Two-electron density-matrix bounds for HOB, (8e, 8o)

The model geometry is linear, with these bond lengths in Å: B–O 1.28; O–H 0.95. H is the Coulomb Hamiltonian of 8 electrons in the 8 natural orbitals of a ¹A₁ CASSCF/cc-pVTZ solution, with 3 inner orbitals (3 a₁) kept full. This finite model is defined by its integrals in double precision, and its lower bounds say nothing about the continuum.

Orbitals (C2v labels; main atomic weights; outer means beyond the valence shells):
1 (a₁): σ(B–O); O 2s 68%, B 2p 23%
2 (a₁): σ(O–H); O 2p 67%, H 1s 24%
3 (b₁), 4 (b₂): O 2pπ
5 (b₁), 6 (b₂): partly outer O pπ
7 (a₁): σ*(O–H); H 1s 60%, O 2p 20%, non-valence 11%
8 (a₁): σ*(B–O); B 2p 43%, O 2s 18%, non-valence 20%

The determinant Φ with occupations |22220000⟩ lies at −100.1332 hartree. E is H's lowest singlet eigenvalue, in millihartree (mEh) from there, and −E will be called the correlation energy. How closely does each positivity condition bound E, and what does it forbid?

Energy bounds are rounded outwards (lower ones down, upper ones up). The gaps and percentages that follow come from the printed numbers, and are rounded down where marked ≥.

⟨H⟩ is linear in the one- and two-electron density matrices (the moments), so its minimum under conditions that every state obeys is a lower bound, here certified in interval arithmetic. The minimizing moments are called the optimum. With annihilators a, occupations n = a†a and their total N, ⟨B†B⟩ ≥ 0 for any linear combination B of monomials aa (D), a†a† (Q) or a†a (G). For aaa (T1) or a†aa (T2), the three-electron terms cancel in ⟨B†B + BB†⟩ ≥ 0. The moments are spin-invariant, and obey the sum rules ⟨X(N − 8)⟩ = ⟨XS_z⟩ = 0 for X = 1 or a†a. So the 8 electrons form 10 singlet and 18 triplet pairs, as do the 8 holes. The 352 distinct moments fill blocks of these sizes.
operators | A₁ | A₂ | B₁ | B₂
D, Q, spin 0 | 16 | 4 | 8 | 8
D, Q, spin 1 | 8 | 4 | 8 | 8
G, spin 0 | 24 | 8 | 16 | 16
G, spin 1 | 24 | 8 | 16 | 16
T1, spin 1/2 | 52 | 32 | 42 | 42
T1, spin 3/2 | 12 | 16 | 14 | 14
T2, spin 1/2 | 160 | 96 | 128 | 128
T2, spin 3/2 | 64 | 48 | 56 | 56

H couples Φ by V = 262 mEh to a function with occupations |22111100⟩ that lies Δ = 2376 above it, so those two alone reach about Δ/2 − √(V² + Δ²/4) = −29. Full CI (492 ¹A₁ functions) gives a state Ψ with the leading weights |22220000⟩ 0.961, |22111100⟩ 0.0064, |22022000⟩ 0.0040, |22200200⟩ 0.0040, |20220020⟩ 0.0039, |21121010⟩ 0.0035 and occupations 1.987, 1.981, 1.976, 1.976, 0.023, 0.023, 0.019, 0.014. Ψ proves E ≤ −132.189 and is numerically exact, so a lower bound's gap to that is its own slack. Among cheaper upper bounds, CISD (51 functions) gives −125.8, CISDT (159 functions) gives −125.9 and CISDTQ (333 functions) gives −132.051.

In the ladder, Pauli caps each spin orbital at one electron. An eigenvalue is the least value of a condition's mean square over B with coefficients of norm 1, and the last column has those below −10⁻⁵ of the next two conditions, at each optimum.
conditions | E ≥ | gap | gap over −E | seconds | eigenvalues
D | −5285 | 5152.811 | 3898% | 0.08 | Q −2.8, G −11
D+Pauli | −2926 | 2793.811 | 2113% | 0.08 | Q −1.0, G −6.0
DQ | −1031 | 898.811 | 680% | 0.09 | G −1.5, T1 −0.22
DG | −146.38 | 14.191 | 11% | 0.2 | Q −0.022, T1 −0.017
DQG | −141.31 | 9.121 | 6.9% | 0.2 | T1 −0.0041, T2 −0.0064
DQG+T1 | −135.53 | 3.341 | 2.5% | 0.5 | T2 −0.00094
DQG+T2 | −132.532 | 0.343 | 0.26% | 2.0 | –
DQG+T1+T2 | −132.532 | 0.343 | 0.26% | 2.7 | –

D alone lets orbital 1 [σ(B–O)] hold 3.86 electrons, and Pauli closes 46% of the D gap.

The D+Pauli optimum violates Q, for example on orbitals 1 [σ(B–O)] and 3 [O 2pπ]. For B = a†₁↑a†₃↓, B†B = (1−n₁↑)(1−n₃↓) = 1 − n₁↑ − n₃↓ + n₁↑n₃↓ has the mean 0.002 in Ψ, but −0.809 in that optimum. In all, Q closes 68% of the D+Pauli gap. Imposing this inequality alone gives E ≥ −2793, or 7.0% of the gain from Q. All of Q on these 2 orbitals gives E ≥ −2615, or 16% of that gain.

The DQ optimum violates G, for example on orbitals 1 [σ(B–O)] and 2 [σ(O–H)]. Take B₁ = a†₂↓a₁↓ and B₂ = a†₁↑a₂↑.
rounded mean of | Ψ | DQ
B₁†B₁ = n₁↓(1−n₂↓) = n₁↓ − n₁↓n₂↓ | 0.009 | −0.014
B₂†B₂ = (1−n₁↑)n₂↑ = n₂↑ − n₁↑n₂↑ | 0.006 | −0.015
B₁†B₂ = a†₁↓a₂↓a†₁↑a₂↑ = a†₁↑a†₁↓a₂↓a₂↑ | 0.001 | −0.044
The last column's −0.015 for B₂ is already impossible, and the cross term makes it worse. For B = B₁ + B₂, ⟨B†B⟩ = −0.014 − 0.015 − 2×0.044 = −0.117, against 0.017 in Ψ. In all, G closes 99% of the DQ gap. Imposing this 2×2 block alone gives E ≥ −1026, or 0.6% of the gain from G. All of G on these 2 orbitals gives E ≥ −1022, or 1.0% of that gain.

The DG optimum violates Q, for example on orbitals 2 [σ(O–H)] and 7 [σ*(O–H)]. Take B₁ = a†₇↑a†₇↓ and B₂ = a†₂↑a†₂↓.
rounded mean of | Ψ | DG
B₁†B₁ = (1−n₇↑)(1−n₇↓) = 1 − n₇↑ − n₇↓ + n₇↑n₇↓ | 0.9858 | 0.9863
B₂†B₂ = (1−n₂↑)(1−n₂↓) = 1 − n₂↑ − n₂↓ + n₂↑n₂↓ | 0.0044 | 0.0041
B₁†B₂ = a₇↓a₇↑a†₂↑a†₂↓ = a†₂↑a†₂↓a₇↓a₇↑ | −0.0633 | −0.0750
In the last column the cross term's size exceeds the Cauchy–Schwarz limit √(0.9863×0.0041) = 0.0636. For B = B₁ + 10B₂, ⟨B†B⟩ = 0.9863 + 100×0.0041 − 20×0.0750 = −0.1037, against 0.1598 in Ψ. In all, Q closes 36% of the DG gap. Imposing this 2×2 block alone gives E ≥ −146.25, or 2.6% of the gain from Q. All of Q on these 2 orbitals gives E ≥ −146.25, or 2.6% of that gain.

The DQG optimum violates T1, for example on orbitals 1 [σ(B–O)], 2 [σ(O–H)], 7 [σ*(O–H)] and 8 [σ*(B–O)]. Take B₁ = a₈↓a₈↑a₇↑ and B₂ = a₇↑a₂↑a₁↓ (braces are anticommutators).
rounded mean of | Ψ | DQG
{B₁†, B₁} = n₇↑n₈↑n₈↓ + (1−n₇↑)(1−n₈↑)(1−n₈↓) = 1 − n₇↑ − n₈↑ − n₈↓ + n₇↑n₈↑ + n₇↑n₈↓ + n₈↑n₈↓ | 0.9799 | 0.9836
{B₂†, B₂} = n₁↓n₂↑n₇↑ + (1−n₁↓)(1−n₂↑)(1−n₇↑) | 0.0011 | −0.0002
{B₁†, B₂} = [n₇↑ + (1−n₇↑)]a†₈↑a†₈↓a₂↑a₁↓ = a†₈↑a†₈↓a₂↑a₁↓ | 0.0150 | 0.0239
The last column's −0.0002 for B₂ is already impossible, and the cross term makes it worse. For B = B₁ − 24B₂, ⟨B†B + BB†⟩ = 0.9836 − 576×0.0002 − 48×0.0239 = −0.2788, against 0.8935 in Ψ. In all, T1 closes 63% of the DQG gap. Imposing this 2×2 block alone gives E ≥ −141.22, or 1.6% of the gain from T1. All of T1 on these 4 orbitals gives E ≥ −139.90, or 24% of that gain.

The DQG optimum violates T2, for example on orbitals 2 [σ(O–H)], 5 [partly outer O pπ] and 7 [σ*(O–H)]. For B = a†₅↓a₇↑a₂↑, {B†, B} = n₂↑(1−n₅↓)n₇↑ + (1−n₂↑)n₅↓(1−n₇↑) = n₅↓ − n₂↑n₅↓ + n₂↑n₇↑ − n₅↓n₇↑ has the mean 0.0009 in Ψ, but −0.0003 in that optimum. In all, T2 closes 96% of the DQG gap. Imposing this inequality alone gains next to nothing. All of T2 on these 3 orbitals gains next to nothing.

T2 closes 90% of the DQG+T1 gap. Its eigenvalue −0.00094 at that optimum belongs to B = 0.30 a†₃↑a₅↑a₁↑ − 0.30 a†₄↑a₆↑a₁↑ − 0.22 a†₅↑a₈↑a₃↑ + 0.22 a†₆↑a₈↑a₄↑ + 0.17 a†₂↑a₇↑a₁↑ + …

The optima's moments, here and above, are uncertified. In this selection, n with no arrow counts both spins, and S is an orbital's spin.
rounded mean of | Ψ | DQG+T1+T2 | DQG+T1 | DQG | DQ
n₁ | 1.987 | 1.987 | 1.987 | 1.984 | 1.823
n₂ | 1.981 | 1.980 | 1.980 | 1.979 | 1.822
n₃, n₄ | 1.976 | 1.976 | 1.975 | 1.974 | 1.824
n₅, n₆ | 0.023 | 0.024 | 0.025 | 0.026 | 0.176
n₇ | 0.019 | 0.019 | 0.020 | 0.021 | 0.178
n₈ | 0.014 | 0.014 | 0.015 | 0.016 | 0.177
a†₅↑a†₅↓a₃↓a₃↑ | −0.064 | −0.064 | −0.066 | −0.064 | −0.303
a†₇↑a†₇↓a₂↓a₂↑ | −0.063 | −0.063 | −0.065 | −0.072 | −0.248
a†₈↑a†₈↓a₁↓a₁↑ | −0.032 | −0.032 | −0.032 | −0.020 | −0.278
S₃·S₅ | −0.009 | −0.009 | −0.009 | −0.009 | 0.000
S₂·S₇ | −0.006 | −0.006 | −0.006 | −0.005 | −0.003

So −132.532 ≤ E ≤ −132.189. CISD provably holds at least 125.8/141.31 ≥ 89.0% of the correlation energy by DQG, and 125.8/132.532 ≥ 94.9% by DQG+T1+T2.